Extinction rate of a population with double branching and triplet annihilation

Each site of an infinite chain is empty (0) or holds a particle (1). Strings of adjacent sites change as follows:
1 → 0 at rate 1
010 → 111 at rate 0.5
111 → 000 at rate 0.75
Bound the gap α above the empty state: the supremum of the rates at which the mean particle number decays exponentially from every finite start.

Bounds are rounded outwards (lower ones down, upper ones up). The percentage width comes from the printed bounds.

Let [w] count the occurrences of a pattern w, with * for any site, and let a prime denote the expected rate of change. Empty sites can be eliminated, as in [10] = [1] − [11]. Then
[1]′ = −2[11] − 1.25[111]
[11]′ = [1] − 4[11] + [1*1] − 1.5[111] − 0.5[1*11] − 0.5[11*1] − 0.5[1111]

Lower bounds. These equations need not close. It is enough to find a combination F, at least a multiple of the particle number, with F′ ≤ −γF in every finite configuration; then α ≥ γ.
- F = [1] has F′ = −2[11] − 1.25[111]. On the configurations 1, 11, 101, 111, 1001, 1011, 1101, 1111, −F′/F is 0, 1.00, 0, 1.75, 0, 0.67, 0.67, 2.13. In general −F′ = 2[11] + 1.25[111] ≥ 0, which does not show decay.
- F = 12[1] − 7[11] = 5[1] + 7[01] has F′ = −7[1] + 4[11] − 7[1*1] − 4.5[111] + 3.5[1*11] + 3.5[11*1] + 3.5[1111]. On the configurations 1, 11, 101, 111, 1001, 1011, 1101, 1111, −F′/F is 0.58, 0.59, 0.88, 1.11, 0.58, 0.71, 0.71, 1.06. In general −F′ − 0.58F = 0.04[1] + 0.06[11] + [111] + 3.5[0101] + 10.5[0111] + 3.5[1010] ≥ 0, so α ≥ 0.58.

Upper bounds. Ending the process once its particles span more than 3 sites only speeds the decay. The shapes 1, 11, 101, 111 then have the generator G = [[−1.5,0,0,0.5], [2,−2,0,0], [2,0,−3,0], [0,2,1,−3.75]]. The vector f = (17, 28, 15, 24) has −Gf = (13.5, 22, 11, 19) ≤ 0.795f, so α ≤ 0.795. Widths 2, 4, 6, 9, 12 with f optimized give 1.50, 0.724, 0.7102, 0.708986, 0.708966 (the last in 4 s).

An F with F′ ≥ −γF likewise gives α ≤ γ. Linear programs over the patterns up to each length, verified in integers, give:
length | α ≥ | α ≤ | seconds
1 | none | 3.25 | 0.2
2 | 0.585 | 1.14 | 0.2
3 | 0.589 | 0.908 | 0.2
4 | 0.7013 | 0.760 | 0.3
5 | 0.7075 | 0.723 | 0.4
6 | 0.708890 | 0.7123 | 0.7
8 | 0.708960 | 0.70918 | 16

So 0.708960 ≤ α ≤ 0.708966, a width of under 0.001% of the upper bound. Of the lengths tried, 2 is the first to prove exponential extinction.